12 repelling beads joined by 13 springs

Classical beads a to l move in a plane. Each of the springs ab, bc, bd, bh, de, dl, ef, fg, gh, gk, hi, hj, kl has the energy r²/2, and each of the 66 pairs of beads adds 1/r, r being their distance. Springs can cross. Enclose the lowest energy E₀.

Bounds are rounded outwards (lower ones down, upper ones up), the best c down, and energies in other dimensions up. Unless stated otherwise, gaps come from the printed bounds, and shares of the gap are rounded so that they add up.

For any w > 0, 1/r ≥ m(w) − wr²/2 with m = (3/2)w^(1/3), and equality at w = 1/r³. Giving each pair a weight w leaves Σ m(w) plus a quadratic form in the positions, with the matrix Ω = L − L(w), where L is the springs' graph Laplacian and L(w) that of the weights. So Ω ⪰ 0 proves E₀ ≥ Σ m(w).

Equal weights. The degrees are 1, 4, 1, 3, 2, 2, 3, 4, 1, 1, 2, 2, and det(λ − L) = λ(λ − 1)³(λ − 3)²(λ² − 5λ + 2)(λ⁴ − 12λ³ + 45λ² − 56λ + 18). Its lowest nonzero root, 0.4384, must cover the eigenvalue 12w of L(w), so w = 0.03653 (rounded down) and E₀ ≥ 32.84.

Paths. There are 13, 22, 23, 8 pairs at graph distances D = 1, 2, 3, 4. Try w = c/D³. By Cauchy–Schwarz a pair's r² is at most D times the sum of r² along a shortest path, so it loads each spring there by c/D², shared equally among such paths. The loads, divided by c, are
bh: 1 + 6/4 + (31/3)/9 + 4/16 = 3.8981
bd gh: 1 + 5/4 + (25/3)/9 + 4/16 = 3.4259
ab bc hi hj: 1 + 3/4 + 5/9 + 2/16 = 2.4306
de dl fg gk: 1 + 3/4 + (13/3)/9 + 2/16 = 2.3565
ef kl: 1 + 2/4 + (7/3)/9 + 2/16 = 1.8843
Loads up to 1 keep Ω ⪰ 0, so c ≈ 0.2565. The unrounded c gives m ≈ 0.9531, 0.4766, 0.3177, 0.2383 and E₀ ≥ 32.08. Testing Ω directly allows c = 0.4295, for 38.10.

Free weights. E is convex in the Gram matrix of the beads, so its minimum in 11 dimensions is easy to find, and its unrounded distances give the best w, here rounded down.
pairs | D | r | w | m | r in 2D
ab bc hi hj | 1 | 1.362 | 0.395 | 1.1006 | 1.35–1.37
bd gh | 1 | 1.679 | 0.211 | 0.8930 | 1.65–1.73
bh | 1 | 1.823 | 0.165 | 0.8227 | 1.89
de dl fg gk | 1 | 1.391 | 0.371 | 1.0778 | 0.97–1.91
ef kl | 1 | 1.248 | 0.515 | 1.2023 | 1.27–1.42
ac ij | 2 | 1.754 | 0.185 | 0.8547 | 1.54–1.55
ad cd gi gj | 2 | 2.611 | 0.0561 | 0.5742 | 2.18–3.04
ah bi bj ch | 2 | 2.816 | 0.0448 | 0.5327 | 2.54–3.25
be bl fh hk | 2 | 2.707 | 0.0503 | 0.5537 | 2.35–3.41
bg dh | 2 | 2.600 | 0.0568 | 0.5766 | 2.61–2.71
df dk eg gl | 2 | 2.152 | 0.1 | 0.6962 | 1.18–2.66
el fk | 2 | 2.055 | 0.115 | 0.7294 | 1.43–1.51
ae al ce cl fi fj ik jk | 3 | 3.633 | 0.0208 | 0.4125 | 3.03–4.76
ag cg di dj | 3 | 3.745 | 0.019 | 0.4003 | 3.76–3.93
ai aj ci cj | 3 | 3.555 | 0.0222 | 0.4216 | 2.49–4.60
bf bk eh hl | 3 | 3.099 | 0.0336 | 0.4840 | 2.31–3.69
dg | 3 | 2.162 | 0.0989 | 0.6937 | 2.23
ek fl | 3 | 2.404 | 0.0719 | 0.6237 | 1.17–2.55
af ak cf ck ei ej il jl | 4 | 4.166 | 0.0138 | 0.3598 | 3.26–4.96
Ω has the diagonal 0.187, 2.52, 0.187, 1.541, 0.674, 0.674, 1.541, 2.52, 0.187, 0.187, 0.674, 0.674, and exact elimination finds only the positive pivots 0.187, 0.557, 0.003, 0.855, 0.348, 0.173, 0.1, 0.160, 0.001, 0.001, 0.009. So E₀ ≥ 40.81. Weights of 14 digits (0.02 s) give 40.84, and with the best of 150 descents in 2D,
40.84 ≤ E₀ ≤ 42.47.

Relative to the upper bound, the gap is 23% with equal weights, 24% with paths, 10% with the best c and 3.8% with free weights. The relaxed optimum spans 5 dimensions (numerically), with Σx² = 23.4, 16.7, 4.22, 1.54, 1.54 along its principal axes. The trial has Σx² = 29.9, 21.2. Of the gap, from unrounded values, 8.9% is the quadratic form Ω, and the tangents lose 91.1%, led by the rows of df (17.9%), ek (17.4%) and de (16.6%). The best energies found in 1D (58.17) and in 3D (40.88) obey the same bound.